The lowest band of an electron near a hard edge in a reversing magnetic field

H = −∂²/∂x² + (−i∂/∂y − A(x))² acts in the continuum half-plane, with ψ = 0 at x = 0. The field B = A′ is −2 for 0 < x < 0.5, −1 for 0.5 < x < 2.5 and 1 for x > 2.5, and A(0) = 0. Enclose E, the bottom of the spectrum.

Bounds are rounded outwards (lower ones down, upper ones up), and the least values of G and the parabolas' minima are rounded down. Gaps come from the printed numbers.

Here A = −2x, −x − 0.5 and x − 5.5 in turn. For ψ = e^(iky)f(x), the potential for f is (A − k)², with lowest level E(k). The commutator of the two velocities gives H ≥ −B ≥ −1. Keeping some kinetic energy, H ≥ −0.91∂²/∂x² + 0.3B, a potential with steps −0.6, −0.3 and 0.3 whose spectrum starts above 0.230.

From above, take f = 5x − x² on 0 < x < 5, and 0 elsewhere.
x | ∫f² | ∫f′² | ∫Af² | ∫A²f²
0 to 0.5 | 107/120 | 61/6 | −127/192 | 353/672
0.5 to 2.5 | 6143/120 | 32/3 | −6887/60 | 227159/840
2.5 to 5 | 625/12 | 125/6 | −44375/384 | 364375/1344
The best k is ⟨A⟩ ≈ −2.217645, with energy 0.4000 + 5.2038 − 4.9179, so E ≤ 0.686.

At k = −2.3, for any continuous F, expanding ∫(f′ + Ff)² ≥ 0 bounds E(k) by the least of G = F′ − F² + (A + 2.3)².
x | F | G | least
0 to 0.25 | −2 + 0.64x | 1.93 − 6.64x + 3.5904x² | 0.494
0.25 to 0.5 | −2.14 + 1.2x | 1.9104 − 4.064x + 2.56x² | 0.518
0.5 to 0.75 | −2.14 + 1.2x | −0.1396 + 1.536x − 0.44x² | 0.518
0.75 to 1 | −1.93 + 0.92x | 0.4351 − 0.0488x + 0.1536x² | 0.484
1 to 1.25 | −1.89 + 0.88x | 0.5479 − 0.2736x + 0.2256x² | 0.499
1.25 to 1.5 | −1.84 + 0.84x | 0.6944 − 0.5088x + 0.2944x² | 0.518
1.5 to 1.75 | −1.72 + 0.76x | 1.0416 − 0.9856x + 0.4224x² | 0.513
1.75 to 2 | −1.51 + 0.64x | 1.5999 − 1.6672x + 0.5904x² | 0.490
2 to 2.25 | −1.27 + 0.52x | 2.1471 − 2.2792x + 0.7296x² | 0.507
2.25 to 2.5 | −0.82 + 0.32x | 2.8876 − 3.0752x + 0.8976x² | 0.512
2.5 to 2.75 | −0.72 + 0.28x | 10.0016 − 5.9968x + 0.9216x² | 0.480
2.75 to 3 | −1.27 + 0.48x | 9.1071 − 5.1808x + 0.7696x² | 0.491
3 to 3.25 | −1.63 + 0.6x | 8.1831 − 4.444x + 0.64x² | 0.500
3.25 to 3.5 | −1.76 + 0.64x | 7.7824 − 4.1472x + 0.5904x² | 0.499
3.5 to 3.75 | −1.76 + 0.64x | 7.7824 − 4.1472x + 0.5904x² | 0.499
3.75 to 4 | −1.61 + 0.6x | 8.2479 − 4.468x + 0.64x² | 0.492
above 4 | −3.21 + x | 0.9359 + 0.02x | 1.015
So E(−2.3) ≥ 0.480, against an uncertified estimate of 0.617.

Outside −5.5 ≤ k ≤ 2.5, |A − k| ≥ 2.5 for 0 ≤ x ≤ 2.5. Any zero of A − k then has 2.5 magnetic lengths of uniform field on each side. Cut out with Neumann ends, that oscillator starts above 0.98|B|, and the potential is higher everywhere else, so E(k) ≥ 0.98. In between, E(k) − k² is a minimum of functions linear in k, so it's concave and lies above its chords. Fine step potentials bound E(k) at each node:
k | E(k) ≥ | parabola below E back to the last node (rounded) | its minimum
−5.5 | 9.465 | – | –
−2.7 | 0.744 | k² + 5.0854k + 7.1845 | 0.744 at −2.7
−2.3 | 0.616 | k² + 4.6800k + 6.0900 | 0.614 at −2.34
−2.23 | 0.617 | k² + 4.5443k + 5.7779 | 0.615 at −2.272
−2 | 0.663 | k² + 4.4300k + 5.5230 | 0.616 at −2.22
−1.7 | 0.792 | k² + 4.1300k + 4.9230 | 0.663 at −2
−1 | 0.989 | k² + 2.9814k + 2.9704 | 0.748 at −1.49
−0.2 | 0.999 | k² + 1.2125k + 1.2015 | 0.833 at −0.61
0.7 | 0.999 | k² − 0.5000k + 0.8590 | 0.796 at 0.25
1.6 | 0.999 | k² − 2.3000k + 2.1190 | 0.796 at 1.15
2.5 | 0.999 | k² − 4.1000k + 4.9990 | 0.796 at 2.05
The weakest stretch, −2.7 to −2.3, gives E ≥ 0.614.

Finite elements at k = −2.276 give E ≤ 0.61619. Adding nodes where the bound is weakest, with each E(k) bounded to five places:
nodes | weakest k | lower | gap/max abs(B) | seconds
2 | −0.97 | −12 | 6.3 | 0.4
4 | −2.31 | −0.8 | 0.71 | 0.7
7 | −2.49 | 0.42 | 0.098 | 1
11 | −2.34 | 0.6149 | 6.5e-4 | 2
13 | −2.28 | 0.61606 | 6.5e-5 | 2
With 13 nodes, the parabolas stay above the unrounded upper bound outside [−2.3, −2.23], so any minimizing k lies there.

At k = −2.276, ⟨x⟩ ≈ 2.59, ⟨(A − k)²⟩ ≈ 0.262 and E″ ≈ 1.3, and the regions hold 0.0032, 0.4638 and 0.5330 of the state (uncertified). The band dips at least 0.383 below the bulk Landau level 1.